Rabi model: bounds on ⟨a†a⟩

A doublet (σz = ±1, σ₊ = σ₋† = |↑⟩⟨↓|) couples to an untruncated oscillator a. In units of a's quantum,
H = a†a + 0.5σz + 0.8(a + a†)(σ₊ + σ₋).
Enclose ⟨a†a⟩ in the lowest of the states that H connects to |0,↑⟩ (no quanta).

Bounds are rounded outwards (lower ones down, upper ones up), and pivots are rounded down. Widths come from the printed numbers.

aσ₋ annihilates |0,↑⟩, and a†σ₋ and a†σ₊ alternately generate |0,↑⟩, |1,↓⟩, |2,↑⟩, |3,↓⟩, |4,↑⟩, …. In this chain d(n) = ⟨n|H|n⟩ and β(n) = ⟨n−1|H|n⟩², counting sites from 0.
|2j,↑⟩: d(2j) = 2j + 0.5, β(2j) = 0.64(2j).
|2j+1,↓⟩: d(2j+1) = (2j+1) − 0.5 = 2j + 0.5, β(2j+1) = 0.64(2j+1).
Thus d = 0.5, 0.5, 2.5, 2.5, 4.5, 4.5, 6.5, 6.5, … and β = 0, 0.64, 1.28, 1.92, 2.56, 3.2, 3.84, 4.48, ….

The lowest state is a trial state for H + εa†a, whose lowest level therefore obeys E(ε) ≤ E(0) + ε⟨a†a⟩. So E(0) is needed from above, and E(±ε) from below. The state ψ = (72, −100, 48, −26, 9, −4, 1) has Σψ² = 18262 and Σdψ² = 2592 + 5000 + 5760 + 1690 + 364.5 + 72 + 6.5 = 15485, and the links subtract 2(7200√0.64 + 4800√1.28 + 1248√1.92 + 234√2.56 + 36√3.2 + 4√3.84) ≥ 26732.9, so ⟨H⟩ ≤ (15485 − 26732.9)/18262 ≤ −0.6159. Its own value of a†a, (10000 + 4608 + 2028 + 324 + 80 + 6)/18262 ≈ 0.933, is no bound.

For ε = 0.05, d(2j) = 2.1j + 0.5 and d(2j+1) = 2.1j + 0.55. For any weight q > 0, a link can lower the energy by at most qψ(n)² + (β/q)ψ(n−1)², by a completed square. So H ≥ diag R, with R(n) = d(n) − q(n) − β(n+1)/q(n+1) and q(0) = 0. The weights q(2j) = 0.8(2j) and q(2j+1) = 0.8(2j+1) give
R(2j) = 2.1j + 0.5 − 0.8(2j) − 0.8 = 0.5j − 0.3,
R(2j+1) = 2.1j + 0.55 − 0.8(2j+1) − 0.8 = 0.5j − 1.05.
Beyond site 6, R(n) ≥ R(7) = 0.45 ≥ x = −0.5706, so there the pivots of H − x, eliminated inwards by p(n) = d(n) − x − β(n+1)/p(n+1), are at least q(n). From q(7) = 5.6, rounding down:
p(6): 7.3706 − 4.48/5.6 → 6.5706
p(5): 5.3206 − 3.84/6.5706 → 4.7361
p(4): 5.2706 − 3.2/4.7361 → 4.5949
p(3): 3.2206 − 2.56/4.5949 → 2.6634
p(2): 3.1706 − 1.92/2.6634 → 2.4497
p(1): 1.1206 − 1.28/2.4497 → 0.598
p(0): 1.0706 − 0.64/0.598 → 0.0003
All are positive, so E(0.05) ≥ −0.5706.

For ε = −0.05, d(2j) = 1.9j + 0.5 and d(2j+1) = 1.9j + 0.45. The same q gives R(2j) = 0.3j − 0.3 and R(2j+1) = 0.3j − 1.15. Beyond site 6, R(n) ≥ R(7) = −0.25 ≥ x = −0.6644, and from q(7) = 5.6:
p(6): 6.8644 − 4.48/5.6 → 6.0644
p(5): 4.9144 − 3.84/6.0644 → 4.2811
p(4): 4.9644 − 3.2/4.2811 → 4.2169
p(3): 3.0144 − 2.56/4.2169 → 2.4073
p(2): 3.0644 − 1.92/2.4073 → 2.2668
p(1): 1.1144 − 1.28/2.2668 → 0.5497
p(0): 1.1644 − 0.64/0.5497 → 0.0001
So E(−0.05) ≥ −0.6644.

Hence ⟨a†a⟩ ≥ (−0.5706 + 0.6159)/0.05 = 0.906 and ⟨a†a⟩ ≤ (−0.6159 + 0.6644)/0.05 = 0.97. With more digits in the energies, and ⟨a†a⟩ ≈ 0.938 as the scale:
last site kept | ε | lower | upper | width/⟨a†a⟩
3 | ±0.1 | 0.63 | 2.02 | 1.5
3 | ±0.01 | −1.72 | 3.62 | 5.7
3 | ±0.001 | −25.7 | 27.6 | 57
6 | ±0.1 | 0.88 | 1.00 | 0.13
6 | ±0.01 | 0.927 | 0.949 | 0.023
6 | ±0.001 | 0.88 | 1.00 | 0.13
11 | ±0.1 | 0.88 | 1.00 | 0.13
11 | ±0.01 | 0.933 | 0.944 | 0.012
11 | ±0.001 | 0.9376 | 0.9387 | 0.0012

The curvature −E″(0) ≈ 1.0 adds about 1.0|ε| to the width at small ε, while errors in the energies are divided by |ε|. From the row with last site 11 and ε = ±0.001, 0.9376 ≤ ⟨a†a⟩ ≤ 0.9387.